Density-matrix bounds for HSeF as F–Se–H bends, (4e, 4o)

The model geometry is Cs, with these bond lengths in Å: Se–F 1.77; Se–H 1.48. Angle: H–Se–F 95°. From there the angle F–Se–H is set to θ = 75°, 90°, 105°, 120°, 135°, 150°, 165° and 180°. At each point H is the Coulomb Hamiltonian of 4 electrons in the 4 natural orbitals of a ¹A′ CASSCF/def2-SVP solution, with 20 inner orbitals (14 a′, 6 a″) kept full. This finite model is defined by its integrals in double precision, and its lower bounds say nothing about the continuum.

Orbitals at 90° (Cs labels; main atomic weights):
1 (a′): σ(Se–H); Se 4p 55%, H 1s 40%
2 (a′): σ(Se–F); F 2p 70%, Se 4p 24%
3 (a′): σ*(Se–F); Se 4p 55%, F 2p 21%, non-valence 13%
4 (a′): σ*(Se–H); H 1s 48%, Se 4p 43%

E(θ) is H's lowest singlet eigenvalue, in millihartree (mEh) from −2499.440 hartree. The correlation energy will mean its depth below Φ, the closed-shell determinant of these orbitals with most weight in that state (or the lowest, where none has any). How do the lower bounds hold up along this path, and do MP2 or coupled cluster fall below them?

Energy bounds are rounded outwards (lower ones down, upper ones up), and MP2, CCSD and CCSD(T) energies towards E. The bounds' gaps, and the percentages that follow, come from the printed numbers, and are rounded up where marked ≤.

⟨H⟩ is linear in the one- and two-electron density matrices (the moments), so its minimum under conditions that every state obeys is a lower bound, here certified in interval arithmetic. The minimizing moments are called the optimum. With annihilators a, occupations n = a†a and their total N, ⟨B†B⟩ ≥ 0 for any linear combination B of monomials aa (D), a†a† (Q) or a†a (G). For aaa (T1) or a†aa (T2), the three-electron terms cancel in ⟨B†B + BB†⟩ ≥ 0. The moments are spin-invariant, and obey the sum rules ⟨X(N − 4)⟩ = ⟨XS_z⟩ = 0 for X = 1 or a†a.

Full CI gives the trial state Ψ (¹A′), which is numerically exact, so the gaps below are the lower bounds' own slack.
θ | natural occupations | weight of Φ | correlation energy | E ≤
75° | 1.97 1.96 0.04 0.03 | 0.97 | 46.7 | −31.875
90° | 1.97 1.96 0.04 0.03 | 0.97 | 45.0 | −44.668
105° | 1.97 1.96 0.04 0.03 | 0.97 | 45.2 | −41.377
120° | 1.97 1.96 0.05 0.03 | 0.96 | 46.9 | −25.138
135° | 1.97 1.95 0.06 0.03 | 0.96 | 50.2 | 2.072
150° | 1.96 1.94 0.07 0.03 | 0.95 | 55.1 | 38.871
165° | 1.95 1.91 0.11 0.04 | 0.93 | 62.3 | 83.899
180° | 1.95 1.00 1.00 0.05 | < 0.01 | 122 | 129.161
At 180°, Φ's low weight depends on the choice of orbitals: Ψ's leading configuration has two open shells, and mixing those gives a closed-shell determinant with at least half that configuration's weight.
At 180°, Φ is a poor reference. It may lie well above the Hartree–Fock determinant, which would make the relative gaps there look smaller.

Lower bounds, with each gap as a share of the correlation energy:
θ | DQ | DQG | DQG+T1 | DQG+T1+T2
75° | −56.3 (52%) | −32.623 (1.6%) | −31.901 (0.056%) | −31.876 (≤ 0.0022%)
90° | −62.28 (39%) | −45.163 (1.1%) | −44.682 (0.031%) | −44.669 (≤ 0.0023%)
105° | −54.96 (30%) | −41.725 (0.77%) | −41.383 (0.013%) | −41.378 (≤ 0.0023%)
120° | −36.03 (23%) | −25.434 (0.63%) | −25.143 (0.011%) | −25.139 (≤ 0.0022%)
135° | −6.62 (17%) | 1.775 (0.59%) | 2.065 (0.014%) | 2.071 (≤ 0.0020%)
150° | 31.71 (13%) | 38.537 (0.61%) | 38.861 (0.018%) | 38.870 (≤ 0.0019%)
165° | 75.94 (13%) | 83.460 (0.70%) | 83.878 (0.034%) | 83.898 (≤ 0.0017%)
180° | 117.83 (9.3%) | 128.559 (0.49%) | 129.160 (≤ 0.00082%) | 129.160 (≤ 0.00082%)
mean seconds | 0.01 | 0.02 | 0.02 | 0.07

Next is the DQG optimum, uncertified. An eigenvalue is the least value of a condition's mean square over B with coefficients of norm 1 (– if above −10⁻⁵).
θ | DQG gap | largest difference from Ψ's occupations | T1 eigenvalue | T2 eigenvalue | gap closed by T1
75° | 0.748 | 0.0012 | −0.0024 | −0.0042 | 97%
90° | 0.495 | 0.0007 | −0.0016 | −0.0028 | 97%
105° | 0.348 | 0.0005 | −0.00094 | −0.0016 | 98%
120° | 0.296 | 0.0004 | −0.00074 | −0.0012 | 98%
135° | 0.297 | 0.0009 | −0.00081 | −0.0012 | 98%
150° | 0.334 | 0.0017 | −0.0011 | −0.0015 | 97%
165° | 0.439 | 0.0030 | −0.0017 | −0.0023 | 95%
180° | 0.602 | 0.0005 | −0.0017 | −0.0018 | 99.8%

At 75°, where the DQG gap is largest in mEh, Ψ has the leading weights |2200⟩ 0.965, |2020⟩ 0.013, |0202⟩ 0.0082 (digits are occupations of that point's natural orbitals, in order). The DQG optimum violates T1, for example on orbitals 1 [σ(Se–H)], 2 [σ(Se–F)], 3 [σ*(Se–F)] and 4 [σ*(Se–H)]. Take B₁ = a₃↓a₃↑a₁↑, B₂ = a₃↓a₃↑a₂↑ and B₃ = a₄↓a₃↑a₂↑ (braces are anticommutators).
rounded mean of | Ψ | DQG
{B₁†, B₁} = n₁↑n₃↑n₃↓ + (1−n₁↑)(1−n₃↑)(1−n₃↓) = 1 − n₁↑ − n₃↑ − n₃↓ + n₁↑n₃↑ + n₁↑n₃↓ + n₃↑n₃↓ | 0.0233 | 0.0243
{B₂†, B₂} = n₂↑n₃↑n₃↓ + (1−n₂↑)(1−n₃↑)(1−n₃↓) | 0.0041 | 0.0032
{B₃†, B₃} = n₂↑n₃↑n₄↓ + (1−n₂↑)(1−n₃↑)(1−n₄↓) | 0.0032 | 0.0023
{B₁†, B₂} = [n₃↑n₃↓ − (1−n₃↑)(1−n₃↓)]a†₁↑a₂↑ = −(1 − n₃↑ − n₃↓)a†₁↑a₂↑ | −0.0085 | −0.0067
{B₁†, B₃} = [n₃↑ + (1−n₃↑)]a†₁↑a†₃↓a₄↓a₂↑ = a†₁↑a†₃↓a₄↓a₂↑ | 0.0056 | 0.0079
{B₂†, B₃} = [n₂↑n₃↑ − (1−n₂↑)(1−n₃↑)]a†₃↓a₄↓ = −(1 − n₂↑ − n₃↑)a†₃↓a₄↓ | −0.0008 | −0.0007
For B = B₁ + B₂ − 2B₃, the last column gives ⟨B†B + BB†⟩ = 0.0243 + 0.0032 + 4×0.0023 − 2×0.0067 − 4×0.0079 + 4×0.0007 = −0.0055, against 0.0040 in Ψ. Alone, this 3×3 block gives E ≥ −32.421, closing 27% of the gap.

At 90°, Ψ has the leading weights |2200⟩ 0.968, |2020⟩ 0.017, |0202⟩ 0.012. The DQG optimum violates T1, for example on orbitals 1 [σ(Se–H)], 2 [σ(Se–F)], 3 [σ*(Se–F)] and 4 [σ*(Se–H)]. Take B₁ = a₃↑a₁↓a₁↑, B₂ = a₃↑a₂↓a₂↑ and B₃ = a₄↑a₂↓a₁↑.
rounded mean of | Ψ | DQG
{B₁†, B₁} = n₁↑n₁↓n₃↑ + (1−n₁↑)(1−n₁↓)(1−n₃↑) = 1 − n₁↑ − n₁↓ − n₃↑ + n₁↑n₁↓ + n₁↑n₃↑ + n₁↓n₃↑ | 0.0287 | 0.0272
{B₂†, B₂} = n₂↑n₂↓n₃↑ + (1−n₂↑)(1−n₂↓)(1−n₃↑) | 0.0008 | 0.0012
{B₃†, B₃} = n₁↑n₂↓n₄↑ + (1−n₁↑)(1−n₂↓)(1−n₄↑) | 0.0013 | 0.0009
{B₁†, B₂} = [n₃↑ + (1−n₃↑)]a†₁↑a†₁↓a₂↓a₂↑ = a†₁↑a†₁↓a₂↓a₂↑ | 0.0020 | 0.0049
{B₁†, B₃} = [n₁↑ + (1−n₁↑)]a†₁↓a†₃↑a₄↑a₂↓ = a†₁↓a†₃↑a₄↑a₂↓ | −0.0007 | −0.0032
{B₂†, B₃} = [n₂↓ + (1−n₂↓)]a†₂↑a†₃↑a₄↑a₁↑ = a†₂↑a†₃↑a₄↑a₁↑ | 0.0009 | 0.0009
For B = B₁ − 3B₂ + 3B₃, the last column gives ⟨B†B + BB†⟩ = 0.0272 + 9×0.0012 + 9×0.0009 − 6×0.0049 − 6×0.0032 − 18×0.0009 = −0.0187, against 0.0152 in Ψ. Alone, this 3×3 block gives E ≥ −44.849, closing 63% of the gap.

At 180°, Ψ has the leading weights |2110⟩ 0.957, |1111⟩ 0.037, |0112⟩ 0.0056. The DQG optimum violates T1, for example on orbitals 1 [σ(Se–F, Se–H)], 2 [σ*(Se–F, Se–H)] and 3 [Se 4pπ]. Take B₁ = a₃↑a₂↑a₁↓ and B₂ = a₃↑a₂↓a₂↑.
rounded mean of | Ψ | DQG
{B₁†, B₁} = n₁↓n₂↑n₃↑ + (1−n₁↓)(1−n₂↑)(1−n₃↑) = 1 − n₁↓ − n₂↑ − n₃↑ + n₁↓n₂↑ + n₁↓n₃↑ + n₂↑n₃↑ | 0.0244 | 0.0222
{B₂†, B₂} = n₂↑n₂↓n₃↑ + (1−n₂↑)(1−n₂↓)(1−n₃↑) | 0.0003 | 0.0000
{B₁†, B₂} = −[n₂↑n₃↑ − (1−n₂↑)(1−n₃↑)]a†₁↓a₂↓ = (1 − n₂↑ − n₃↑)a†₁↓a₂↓ | −0.0019 | −0.0027
In the last column B₂ has a mean square of about zero, which by Cauchy–Schwarz leaves no room for such a cross term. For B = B₁ + 6B₂, ⟨B†B + BB†⟩ = 0.0222 + 36×0.0000 − 12×0.0027 = −0.0102, against 0.0124 in Ψ. Alone, this 2×2 block gives E ≥ 128.608, closing 8.1% of the gap.

MP2, CCSD (iterated from the CISD amplitudes) and CCSD(T) are floating-point values for the same H, on the restricted Hartree–Fock solution that Φ relaxes to. A value below a lower bound is marked with the first rung that shows it. A – means that the method was not run, the reference being too poor, or did not converge. Unmarked values lie above E.
θ | HOMO–LUMO gap (hartree) | MP2 | CCSD | CCSD(T)
75° | 0.86 | −15.5 | −31.834 | −31.866
90° | 0.94 | −28.9 | −44.638 | −44.661
105° | 0.93 | −25.5 | −41.344 | −41.367
120° | 0.85 | −8.3 | −25.099 | −25.125
135° | 0.76 | 20.6 | 2.115 | 2.085
150° | 0.65 | 60.1 | 38.913 | 38.881
165° | 0.53 | 109.6 | 83.913 | 83.887 < DQG+T1+T2
180° | – | – | – | –
CCSD(T) is below this H's exact energy at 165°, by at least 83.898 − 83.887 = 0.011 mEh (0.018% of the correlation energy).

One point's lower bound and another's upper bound enclose E(180°) − E(90°), which the trial energies put at 173.829.
conditions | at least | at most | width over that
DQG | 128.559 − (−44.668) = 173.227 | 129.161 − (−45.163) = 174.324 | 0.63%
DQG+T1 | 129.160 − (−44.668) = 173.828 | 129.161 − (−44.682) = 173.843 | 0.0086%
DQG+T1+T2 | 129.160 − (−44.668) = 173.828 | 129.161 − (−44.669) = 173.83 | 0.0012%
DQG proves that 90° is the lowest of these points in this orbital space, whereas DQ cannot rule out 75° or 105°.